A massless particle in a hollow exponential well: local-energy bounds for a nonlocal operator

In the continuum in three dimensions (ħ = c = 1), H = |p| + V(r), where |p| = √(−∇²) and V = −8r e^(−r). Bound the lowest level E for ℓ = 0 and ℓ = 1. Gaps are relative to the binding energy.

Bounds are rounded outwards (lower ones down, upper ones up). Gaps come from the printed numbers.

Dividing out r^ℓ turns each sector into the radial problem in D = 3 + 2ℓ dimensions. The kernel of |p| is negative off the diagonal, so Barta's inequality survives: E ≥ inf L, with L = V + (|p|ψ)/ψ, for any positive ψ. Take ψ = z^h Q(z), with z = a²/(a² + r²), h = (D + 1)/2 and a polynomial Q. Since z^h is the Poisson kernel, |p| acts on it by a derivative in a, and further derivatives give |p|z^(h+j) = z^h Tⱼ(z)/a, with T₀ = 2hz − 1 and Tⱼ₊₁ = Tⱼ + [Tⱼ/2 − (1 − z)(hTⱼ + zTⱼ′)]/(h + j). For each number of terms, a is chosen anew and linear programs choose Q, which is rounded to integers, and interval arithmetic proves each infimum. The tables show L at a few radii, the Ritz upper bound from the same functions, and the gap between the two bounds.

For ℓ = 0, D = 3, and the recursion starts with T₀ = −1 + 4z, T₁ = −1/4 − 2z + 6z², T₂ = −1/8 − z/2 − 3z² + 8z³ and T₃ = −5/64 − z/4 − 3z²/4 − 4z³ + 10z⁴.
- a = 2 and Q = 1 give L = V + (−1 + 4z)/2 ≥ −1.93, tightest at r ≈ 1.3. This ψ has ⟨|p|⟩ = 3/4 and ⟨V⟩ ≈ −2.30596.
- a = 1.5 and Q = 6 − 5z give L = V + (−19 + 136z − 120z²)/(6Q) ≥ −1.81, tightest at r ≈ 1.2.
- a = 1.2 and Q = 10 − 15z + 6z² give L = V + (−35 + 335z − 540z² + 240z³)/(6Q) ≥ −1.77, tightest at r ≈ 1.4.
- a = 2 and Q = 2 + 10z + 45z² − 50z³ give L = V + (−199 − 704z − 1200z² + 17920z³ − 16000z⁴)/(64Q) ≥ −1.686, tightest at r ≈ 1.6.
- a = 2 and Q = 32 − 206z + 1266z² − 1792z³ + 972z⁴ − 225z⁵ give L ≥ −1.6597, tightest at r ≈ 0.69 and 1.5.
terms | L(0.25) | L(0.8) | L(1.5) | L(3) | L(8) | lower | upper | gap | lower bound's time
1 | −0.09 | −1.65 | −1.90 | −1.08 | −0.40 | −1.93 | −1.555 | 23% | 4 ms
2 | −1.60 | −1.76 | −1.77 | −1.08 | −0.44 | −1.81 | −1.592 | 13% | 90 ms
3 | −1.36 | −1.69 | −1.76 | −1.16 | −0.50 | −1.77 | −1.628 | 8.6% | 0.1 s
4 | −1.533 | −1.647 | −1.685 | −1.494 | −1.400 | −1.686 | −1.6533 | 2.0% | 0.1 s
6 | −1.375 | −1.6583 | −1.6595 | −1.6582 | −0.859 | −1.6597 | −1.65354 | 0.37% | 0.2 s
With up to eight terms Ritz reaches −1.65358, which leaves a gap of 0.37% of the binding energy, itself about 1.65.

For ℓ = 1, D = 5, and the recursion starts with T₀ = −1 + 6z, T₁ = −1/6 − 2z + 8z², T₂ = −1/16 − 3z/8 − 3z² + 10z³ and T₃ = −1/32 − 3z/20 − 3z²/5 − 4z³ + 12z⁴.
- a = 2 and Q = 1 give L = V + (−1 + 6z)/2 ≥ −1.26, tightest at r ≈ 1.5. This ψ has ⟨|p|⟩ = 5/4 and ⟨V⟩ ≈ −2.2941.
- a = 1.5 and Q = 7 − 6z give L = V + (−4 + 36z − 32z²)/Q ≥ −1.2, tightest at r ≈ 1.7.
- a = 2 and Q = 1 + 10z − 9z² give L = V + (−101 − 510z + 5136z² − 4320z³)/(96Q) ≥ −1.156, tightest at r ≈ 1.4.
- a = 2.5 and Q = 7 − 37z + 84z² − 49z³ give L = V + (−2185 + 44088z − 248928z² + 497280z³ − 282240z⁴)/(1200Q) ≥ −1.114, tightest at r ≈ 1.2 and 2.6.
- a = 2 and Q = 120 − 569z + 5640z² − 10349z³ + 7334z⁴ − 2002z⁵ give L ≥ −1.08646, tightest at r ≈ 0.84 and 1.6.
terms | L(0.3) | L(1) | L(2) | L(4) | L(10) | lower | upper | gap | lower bound's time
1 | 0.66 | −1.04 | −1.17 | −0.49 | −0.39 | −1.26 | −1.044 | 20% | 4 ms
2 | −0.94 | −0.98 | −1.17 | −0.59 | −0.47 | −1.2 | −1.072 | 12% | 90 ms
3 | −0.475 | −1.123 | −1.088 | −0.713 | −0.864 | −1.156 | −1.0846 | 6.6% | 0.1 s
4 | −0.305 | −1.105 | −1.093 | −0.655 | −0.062 | −1.114 | −1.0843 | 2.7% | 0.1 s
6 | −0.864 | −1.08614 | −1.08612 | −1.0685 | −0.726 | −1.08646 | −1.08545 | 0.093% | 0.2 s
With up to eight terms Ritz reaches −1.08545, which leaves a gap of 0.093% of the binding energy, itself about 1.09.

The step from ℓ = 0 to ℓ = 1 is between 0.5671 and 0.5743.